The Ising ferromagnet in a field on a two-dimensional net with coordination 2 and 5, from its Lee–Yang zeros

The infinite net has sites A, B and C in each cell (r₁,r₂). The bonds are A–C, A–C(0,−1), B–B(0,1), B–C, B–C(−1,0), B–C(0,−1) and their translates, where a bare letter means cell 0. Relative to all spins up, each bond of unlike spins has weight u = e^(−2βJ) = 3/4, and each down spin z = e^(−2βh) = 2/3. Bound p = lim (ln Z)/N per site.

Bounds are rounded outwards (lower ones down, upper ones up), and the table's gaps come from the printed numbers.

By Lee and Yang all zeros lie at z = e^(iθ), so p is the mean of g(x) = ½ ln(1/9 + (2/3)x) over x = 2 − 2cos θ in [0, 4], and g's derivatives alternate in sign. The cluster expansion p = Σ bₖzᵏ gives cₖ = ⟨cos kθ⟩ = −k bₖ, and then ⟨x⟩ = 2 − 2c₁, ⟨x²⟩ = 6 − 8c₁ + 2c₂, and so on.

A cell has one site of coordination 2 and two sites of coordination 5, six bonds, one triangle and one four-ring. Expanding the density of down spins on Weitz's tree of self-avoiding walks gives, per cell of three sites:
3b₁ = u² + 2u⁵, so c₁ = −177/512
3b₂ = −(1/2)u⁴ + 2u⁵ − 2u⁷ + 4u⁸ − 5u¹⁰, so c₂ ≈ −0.1122
3b₃ = u⁵ + (1/3)u⁶ − 4u⁷ + 7u⁸ + 4u⁹ − 16u¹⁰ + 10u¹¹ + 9u¹² − 31u¹³ + (62/3)u¹⁵, so c₃ ≈ −0.1099
3b₄ = −2u⁷ + (19/4)u⁸ + 9u⁹ − 26u¹⁰ + 20u¹¹ + 46u¹² − 110u¹³ − u¹⁴ + 138u¹⁵ − 147u¹⁶ − 55u¹⁷ + 227u¹⁸ − (209/2)u²⁰, so c₄ ≈ 0.004467
3b₅ = u⁸ + 6u⁹ − (79/5)u¹⁰ + 13u¹¹ + 85u¹² − 179u¹³ − 43u¹⁴ + 462u¹⁵ − 554u¹⁶ − 437u¹⁷ + 1337u¹⁸ − 413u¹⁹ − 1180u²⁰ + 1635u²¹ + 370u²² − 1678u²³ + (2957/5)u²⁵, so c₅ ≈ −0.03056
The next cₖ are about 0.0647, 0.0310, 0.0383, 0.00681, −0.00691.

For k = 0, 1, …, the moments mₖ = ⟨xᵏ⟩ begin 1, 689/256, 2239023/262144, then about 29.2444, 104.203, 380.310. The means of (4 − x)xᵏ begin 335/256, 583121/262144, then about 4.92037, 12.7748, 36.5017. These means, and the rules and series below, use the unrounded cₖ.

A Gauss, Radau or Lobatto rule replaces the spectrum by a few weighted nodes with the same moments up to order K, fixing none, one or both ends of x's range as nodes. The others are the roots of a polynomial that is orthogonal under the weight which vanishes at those ends. The rule integrates a Hermite interpolant of g, whose remainder has one sign, so rules with a node at 0 give lower bounds and the others upper bounds.
K = 1: Lobatto gives (335/1024) g(0) + (689/1024) g(4) ≈ −0.3594 + 0.3437, so p ≥ −0.016.
   Gauss gives g(689/256), so p ≤ 0.323.
K = 2: Radau gives 0.1519 g(0) + 0.84809 g(3.1735) ≈ −0.167 + 0.339, so p ≥ 0.172.
   Radau gives 0.5689 g(1.700) + 0.4311 g(4) ≈ 0.0622 + 0.2202, so p ≤ 0.283.
K = 3: Lobatto gives 0.075740 g(0) + 0.56242 g(2.212) + 0.36184 g(4) ≈ −0.0832 + 0.1297 + 0.1848, so p ≥ 0.231.
   Gauss, from the roots of x² − 4.822x + 4.437, gives 0.3805 g(1.238) + 0.6195 g(3.584) ≈ −0.0125 + 0.2839, so p ≤ 0.272.
K = 4: Radau, from the roots of x² − 5.328x + 6.042, gives 0.040364 g(0) + 0.41407 g(1.637) + 0.54557 g(3.691) ≈ −0.0443 + 0.0382 + 0.2577, so p ≥ 0.251.
   Radau, from the roots of x² − 3.8721x + 2.8220, gives 0.2693 g(0.9736) + 0.44823 g(2.8985) + 0.2825 g(4) ≈ −0.0369 + 0.1602 + 0.1443, so p ≤ 0.268.

Gaps are relative to the last row's midpoint, p ≈ 0.265, and K = 9 is skipped.
K | p ≥ | p ≤ | gap/p
5 | 0.2598 | 0.2663 | 2.5%
6 | 0.2631 | 0.2658 | 1.0%
7 | 0.2645 | 0.2657 | 0.45%
8 | 0.26508 | 0.26555 | 0.18%
10 | 0.265423 | 0.265504 | 0.031%
These rules and 10 exact moments took 3 s. Up to K = 1 the lower rules don't beat the trivial p ≥ 0. The cluster expansion begins with about 0.23047 + 0.024937 + 0.010859 − 0.00022059 ≈ 0.2660. Over a range of z, K = 8 gives:
z | p ≥ | p ≤
1/10 | 0.035167 | 0.035168
1/4 | 0.090503 | 0.090504
1/2 | 0.191311 | 0.191370
2/3 | 0.26508 | 0.26555
3/4 | 0.30364 | 0.30465
9/10 | 0.3741 | 0.3777

The magnetization is M = ⟨(5/9)/(1/9 + (2/3)x)⟩. That function's derivatives have the opposite signs, so the K = 10 rules swap sides and give 0.3848 ≤ M ≤ 0.3861. Using only |cₖ| ≤ 1 beyond order 10 would leave a gap of 0.0055 in p, 68 times the one in the row K = 10.